A Schur complement for a lattice exciton on a hexagon

The bonds ⟨ij⟩ are 1–2, 1–6, 2–3, 3–4, 4–5, 5–6. An electron hops with amplitude −t and a hole with −t′. They have energy U on the same site and V on bonded sites. Enclose the lowest eigenvalue E₀ for
  (a) t = 1; t′ = 4; U = −6; V = −1
  (b) t = 1; t′ = 4; U = −2; V = −1
  (c) t = 1; t′ = 1; U = −12; V = −2
  (d) t = 2; t′ = 3; U = −3; V = 0

Bounds, including intermediate ones, are rounded outwards (lower ones down, upper ones up). Percentages come from the rounded numbers as printed.

(a) Let ψ depend on the particles' sites, in the order named. No off-diagonal element is positive, so by Perron–Frobenius some ground state is nonnegative and has every symmetry. Up to the site permutations (1 2 3 4 5 6) and (1 3)(4 6), the amplitudes (with their weights) are ψ₁ on [1,1] (6), ψ₂ on [1,2] (12), ψ₃ on [1,3] (12), ψ₄ on [1,4] (6). The weight w counts the configurations that share an amplitude. H is symmetric for the squared norm Σ wψ², and ⟨H⟩ = Σ wψ(Hψ)/Σ wψ². On the amplitudes, H acts as
  (Hψ)₁ = −6ψ₁ − 10ψ₂
  (Hψ)₂ = −5ψ₁ − ψ₂ − 5ψ₃
  (Hψ)₃ = −5ψ₂ − 5ψ₄
  (Hψ)₄ = −10ψ₃

Single out ψ₁, which has the lowest diagonal entry. Call its index a, and write Hₐₖ for the coefficient of ψₖ in (Hψ)ₐ. The block Q of the other amplitudes has no positive off-diagonal element. So for any positive vector u, it exceeds the diagonal matrix of the ratios dₖ = (Qu)ₖ/uₖ by a sum of squares. Eliminating those amplitudes then proves H ≥ E, if E is below every dₖ and Σₖ HₐₖHₖₐ/(dₖ − E) ≤ Hₐₐ − E. With u = (1, …, 1) the ratios are −6, −10, −10, and E = −13.09 passes:
  50/(−6 + 13.09) ≤ 7.0522 ≤ −6 + 13.09 = 7.09.

With u = (7, 5, 5) the ratios are −32/7, −12, −10, and E = −12.4 passes:
  50/(−32/7 + 12.4) ≤ 6.3869 ≤ −6 + 12.4 = 6.4.

For an upper bound, ψ = (13, 8, 5, 4) has Hψ = (−158, −98, −60, −50) and ⟨H⟩ = (−12324 − 9408 − 3600 − 1200)/(1014 + 768 + 300 + 96) = −134/11 ≤ −12.1818. Second-order perturbation theory, Hₐₐ − Σₖ HₐₖHₖₐ/(Hₖₖ − Hₐₐ), gives −6 − 10 = −16, provably too low.

Hence −12.4 ≤ E₀ ≤ −12.1818, a gap of 3.5% of the trial energy's depth below the best unsymmetrized configuration (at −6). Numerically (uncertified) E₀ ≈ −12.1823, so the lower bound has over 99% of the slack.

(b) Now
  (Hψ)₁ = −2ψ₁ − 10ψ₂
  (Hψ)₂ = −5ψ₁ − ψ₂ − 5ψ₃
  (Hψ)₃ = −5ψ₂ − 5ψ₄
  (Hψ)₄ = −10ψ₃

Single out ψ₁. With u = (1, …, 1) the ratios are −6, −10, −10, and E = −11.38 passes:
  50/(−6 + 11.38) ≤ 9.2937 ≤ −2 + 11.38 = 9.38.

For an upper bound, ψ = (7, 6, 5, 5) has Hψ = (−74, −66, −55, −50) and ⟨H⟩ = (−3108 − 4752 − 3300 − 1500)/(294 + 432 + 300 + 150) = −1055/98 ≤ −10.7653. Second-order perturbation theory gives −2 − 50 = −52, provably too low.

Hence −11.38 ≤ E₀ ≤ −10.7653, a gap of 7.0% of the trial energy's depth below the best unsymmetrized configuration (at −2). Numerically E₀ ≈ −10.7743, so the lower bound has 99% of the slack.

(c) Now
  (Hψ)₁ = −12ψ₁ − 4ψ₂
  (Hψ)₂ = −2ψ₁ − 2ψ₂ − 2ψ₃
  (Hψ)₃ = −2ψ₂ − 2ψ₄
  (Hψ)₄ = −4ψ₃

Single out ψ₁. With u = (1, …, 1) the ratios are −4, −4, −4, and E = −12.9 passes:
  8/(−4 + 12.9) ≤ 0.8989 ≤ −12 + 12.9 = 0.9.

With u = (2, 1, 1) the ratios are −3, −6, −4, and E = −12.82 passes:
  8/(−3 + 12.82) ≤ 0.8147 ≤ −12 + 12.82 = 0.82.

For an upper bound, ψ = (26, 5, 1, 0) has Hψ = (−332, −64, −10, −4) and ⟨H⟩ = (−51792 − 3840 − 120)/(4056 + 300 + 12) = −2323/182 ≤ −12.7637. Second-order perturbation theory gives −12 − 4/5 = −12.8, within the bounds.

Hence −12.82 ≤ E₀ ≤ −12.7637, a gap of 7.4% of the trial energy's depth below the best unsymmetrized configuration (at −12). Numerically E₀ ≈ −12.7665, so the lower bound has 95% of the slack.

(d) Now
  (Hψ)₁ = −3ψ₁ − 10ψ₂
  (Hψ)₂ = −5ψ₁ − 5ψ₃
  (Hψ)₃ = −5ψ₂ − 5ψ₄
  (Hψ)₄ = −10ψ₃

Single out ψ₁. With u = (1, …, 1) the ratios are −5, −10, −10, and E = −11.15 passes:
  50/(−5 + 11.15) ≤ 8.1301 ≤ −3 + 11.15 = 8.15.

With u = (27, 23, 22) the ratios are −115/27, −245/23, −115/11, and E = −10.73 passes:
  50/(−115/27 + 10.73) ≤ 7.7271 ≤ −3 + 10.73 = 7.73.

For an upper bound, ψ = (8, 6, 5, 5) has Hψ = (−84, −65, −55, −50) and ⟨H⟩ = (−4032 − 4680 − 3300 − 1500)/(384 + 432 + 300 + 150) = −2252/211 ≤ −10.6729. Second-order perturbation theory gives −3 − 50/3 ≈ −19.667, provably too low.

Hence −10.73 ≤ E₀ ≤ −10.6729, a gap of 0.74% of the trial energy's depth below the best unsymmetrized configuration (at −3). Numerically E₀ ≈ −10.6794, so the lower bound has 89% of the slack.